Weighted cluster bounds for the periodic Anderson model on the square lattice with diagonal bonds at n = 2

Spin-½ electrons move on an infinite two-dimensional lattice. Each site i also has a second orbital, labelled i′. The bond vectors, in the lattice basis, are of two types:
  α (sides): (1,0), (0,1), with t = 1
  β (diagonals): (1,1), (1,−1), with t = −0.3
Each site has eight bonds.

  H = −Σ_bonds t T_ij + Σ_sites [U₂ d_i′ − v T_ii′],

with T_ij = Σ_σ (c†_iσ c_jσ + h.c.), n_i = n_i↑ + n_i↓ and d_i = n_i↑ n_i↓. Here U₂ = 6 and v = 0.5. There are n = 2 electrons per site, and e is the ground-state energy per site. How well do clusters of 2 to 4 sites, and stars, bound e from below?

Bounds are rounded outwards (lower ones down, upper ones up), and levels are rounded down unless marked “about”. Unless stated otherwise, gaps and percentages come from the printed numbers.

Single bonds. Sharing each site's terms equally among its bonds writes H − μ Σ (n_i + n_i′), with μ = 1, as a sum of two-site operators h.
  α, 2 per cell: h = −T_12 − 0.0625(T_11′ + T_22′) + 0.75(d_1′ + d_2′) − 0.125(n_1 + n_1′ + n_2 + n_2′). With N = 0 to 8 electrons the lowest levels are 0, −0.625 − 0.0625√65 ≥ −1.1289, −2.2578, −2.3859, −2.5063, −1.9010, −1.2791, −0.25 − 0.0625√5 ≥ −0.3898 and 0.5.
  β, 2 per cell: h = 0.3 T_12 − 0.0625(T_11′ + T_22′) + 0.75(d_1′ + d_2′) − 0.125(n_1 + n_1′ + n_2 + n_2′). The levels are 0, −0.4375, −0.8748, −1.0081, −1.1178, −0.9592, −0.7624, 0.1 − 0.0125√349 ≥ −0.1336 and 0.5.
A cell has ⟨Σ (n_i + n_i′)⟩ = 2, so e ≥ 2 × (−2.5063) + 2 × (−1.1178) + 1 × 2 = −5.2482.

Stars. Give each site its own terms, with μ = 0.2, and half of each of its bonds. Its neighbours then enter through a single orbital 2, with hopping ½√(Σt²).
  Σt² = 4 × 1² + 4 × 0.3², so h = −√1.09 T_12 − 0.5 T_11′ + 6 d_1′ − 0.2(n_1 + n_1′), with lowest levels 0, −1.2817, −2.5441, −2.6181, −1.7929, −0.6427 and 5.2 for N = 0 to 6.
So e ≥ −2.6181 + 0.2 × 2 = −2.2181.

Upper bounds come from trial states. Uncorrelated sites, filled at random so as to minimize just the on-site terms, have energy about −0.7451. A Hartree–Fock state in a doubled cell (local spins up to 0.38 per orbital, hardly any net spin) gives e ≤ −1.9020. Separate strips holding 5/8 of the bonds, in matrix-product states of bond dimension 50, give e ≤ −1.6666. A gap is the distance from a lower bound to −1.9020, relative to the energy −0.7451 + 1.9020 = 1.1569 gained over the uncorrelated sites.

Anderson's clusters. Averaging a ground state over the lattice's symmetries keeps its energy and gives equivalent terms equal means. So if a cluster operator h has the same total coefficient, for each type of term, as one cell of H − μ Σ (n_i + n_i′), then e − 2μ = ⟨h⟩, which is at least the lowest level λ of h over all sectors of particle number and Sᶻ. Each bound has its own best μ, and a cluster's means refer to a mixture of the lowest states of h with the right density. The table gives the lower bound on e when each total is shared equally, and when the shares are optimized. Sites are named by position, so 10 is the site at (1,0).
row | sites | shape | bonds | largest sector | equal weights | optimized | gap | seconds
(a) | 00 01 10 | triangle | 2α 1β | 400 | −3.5951 | −3.5640 | 144% | 0.4
(b) | 00 01 10 11 | complete graph | 4α 2β | 4900 | −2.7747 | −2.7747 | 75% | 2
No row reaches the star bound.

Number the sites as listed, from 1. Row (a) has bonds α 12 13, β 23. In its certificate, at μ = 0.11, h is the sum over rows of the coefficient times the average of the operators.
operators | equal share | mean at equal shares (uncertified) | optimized coefficient, rounded
T_ii′, total −0.5:
  T_11′ | 1/3 | 0.24 | −0.29
  T_22′, T_33′ | 2/3 | 0.47 | −0.21
d_i′, total 6:
  d_1′ | 1/3 | 0.002 | 3.6
  d_2′, d_3′ | 2/3 | 0.002 | 2.4
n_i, total −0.11:
  n_1 | 1/3 | 1.20 | −0.29
  n_2, n_3 | 2/3 | 1.36 | 0.18
n_i′, total −0.11:
  n_1′ | 1/3 | 0.88 | −0.07
  n_2′, n_3′ | 2/3 | 0.60 | −0.04
The terms that leave no choice add −2(T_12 + T_13)/2 + 0.6 T_23.
With 0, 1, 2, … electrons the lowest levels are about 0.00, −1.34, −2.69, −3.22, −3.748, −3.779, −3.784, −3.764, −2.60, −1.42, 0.25, 2.00, 5.56. The proved minimum gives e ≥ −3.7843 + 0.11 × 2 = −3.5643. A separate certificate, not shown, has less rounded coefficients, and its own minimum over all particle numbers gives −3.5640. Equal weights let ⟨n_1′⟩ exceed ⟨n_2′⟩ by 0.28, and the optimum brings both to about 0.69.

Reweighting (a) gains 0.0311, or 1.8% of its gap at equal weights. By the unrounded bounds of separate runs, reweighting only n_i with n_i′ gives 67% of that gain, only T_ii′ gives 24% and only d_i′ gives under 1%. Reweighting all but n_i with n_i′ gives 25%, all but T_ii′ gives 68% and all but d_i′ gives 95%.

The gap 1.6620 of (a) splits among the terms of H by the difference of their uncertified means:
term | coefficient per site | mean in the bound | in the best trial state | part of the gap
T_ii′ | −0.5 | 0.37796 | 0.56469 | −0.0934
T_ij on α bonds | −2 | 1.30534 | 0.74641 | 1.1179
T_ij on β bonds | 0.6 | −1.29120 | −0.25137 | 0.6239
d_i′ | 6 | 0.00173 | 0.00399 | 0.0136

Result: −2.2181 ≤ e ≤ −1.9020, a gap of 27%. The lower bound comes from the stars, as worked above.